A lower bound from overlapping impurity models for a wheel with 7 spokes in the Hubbard model

The eight sites have one orbital each, and the 14 bonds are 1–2–…–8, 1–7, 1–8, 2–8, 3–8, 4–8, 5–8 and 6–8. The Hamiltonian is H = −t Σ hᵢⱼ + U Σ nᵢ↑nᵢ↓, where hᵢⱼ = Σσ (c†ᵢσ cⱼσ + h.c.) hops along a bond. Here t = −1 and U = 2, so energies are in units of |t|.

We bound E₀, the lowest energy of this finite lattice model with 10 electrons, by writing H as small impurity models plus free electrons.

Bounds are rounded outwards (lower ones down, upper ones up). Gaps and their percentages come from the printed numbers.

The one-electron levels are −1.828, −1.802 (twice), −0.445 (twice), 1.247 (twice) and 3.828, so 10 free electrons close a shell below a gap of 1.692. The best determinant found gives −6.389 and a Lanczos vector of spin 0 over 3136 determinants gives E₀ ≤ −6.733. The difference, 0.344, serves as the correlation energy.

Let P be the spin-summed density matrix of free electrons at a temperature τ. For τ = 0.3, the best of seven tried for single sites, the chemical potential is 0.40 and the occupations, each rounded from its full value, are over 1.99 (×3), 1.89 (×2), 0.11 (×2) and under 0.01. In P, site i is tied to just one other orbital, its bath fᵢ ∝ Σ Pᵢⱼcⱼ over j ≠ i. Since 2n↑n↓ = (n − 1)² + (n − 1), we take from H, for each site, the two-orbital piece (nᵢ − 1)² − vΣσ(c†ᵢσfᵢσ + h.c.) + a(nᵢ − 1) + b(Σσ f†ᵢσfᵢσ − 1), with fᵢ normalized. What remains has no interaction, and the lowest energies of all the parts add up to a lower bound, although the fᵢ overlap. A piece's lowest energy is taken over all electron numbers. Below, fᵢ is row i of 100P, rounded and without its smallest entries, for the first of the equivalent sites; v, a and b are tuned; and the slack is the piece's mean in the symmetry-averaged trial state less its bound.

sites | fᵢ ∝ | v | a | b | energy ≥ | slack
1, 2, 3, 4, 5, 6, 7 | −52c₂ − 52c₇ − 35c₈ + 27c₄ + 27c₅ − 4c₃ − 4c₆ | 0.53 | −1 | −0.36 | −0.7444 | 0.032
8 | −35c₁ − 35c₂ − 35c₃ − 35c₄ − 35c₅ − 35c₆ − 35c₇ | 2.34 | −1.11 | 0.98 | −4.5732 | 0.047

The 8 pieces add up to at least −9.784. H's one-body matrix less theirs has eigenvalues e = 0.361 (twice), 1.486 (twice), 1.487 and 1.490 (three times), and the remainder is Σ e(n − 1) over those orbitals, plus (U/2)(10 − 8) = 2. With 10 electrons Σ e(n − 1) is at least 0.711, so E₀ ≥ 2 + 0.711 − 9.784 = −7.073. The 8 pieces' slacks add up to 0.271, which is 80% of the 0.34 between this and the upper bound. The pieces take so much hopping that the gap at the Fermi level shrinks from 1.692 to almost nothing in the remainder.

With P unrounded, τ sets how far the baths reach. A piece can also be a bond with its baths (orthogonalized to it and each other), any one-body terms and tuned shares of U. Each bound is found and verified in about 0.1 s for sites and 0.3 s for bonds, and gaps are shares of the correlation energy.

τ | neighbours' share of Σ Pᵢⱼ², i ≠ j | E₀ ≥ from 8 sites | gap | E₀ ≥ from 14 bonds | gap
0.1 | 80% | −7.087 | 103% | −6.957 | 65%
0.2 | 81% | −7.079 | 101% | −6.952 | 64%
0.3 | 84% | −7.059 | 95% | −6.936 | 59%
0.5 | 91% | −7.072 | 99% | −6.907 | 51%
0.7 | 95% | −7.230 | 144% | −6.889 | 45%
1 | 98% | −7.554 | 239% | −6.897 | 48%
2 | 99.8% | −7.775 | 303% | −6.947 | 62%

At τ = 0.7, the 28 connected triples with their baths (up to six orbitals, 22 s) give E₀ ≥ −6.799, a gap of 19%. Without baths, the bounds and gaps are −8.646 (556%) for sites, −8.302 (456%) for bonds, −7.570 (243%) for triples and −7.319 (170%) for connected sets of four. At best, −6.799 ≤ E₀ ≤ −6.733. At other U, the best of those temperatures give:

U | best determinant | E₀ ≤ | τ | E₀ ≥ from sites | gap | τ | E₀ ≥ from bonds | gap
0.5 | −11.0808 | −11.1033 | 0.2 | −11.1280 | 110% | 0.7 | −11.1147 | 51%
1 | −9.516 | −9.605 | 0.3 | −9.699 | 106% | 0.7 | −9.648 | 48%
4 | −0.214 | −1.413 | 0.5 | −2.293 | 73% | 0.7 | −1.861 | 37%
8 | 9.937 | 8.095 | 0.7 | 6.357 | 94% | 1 | 7.203 | 48%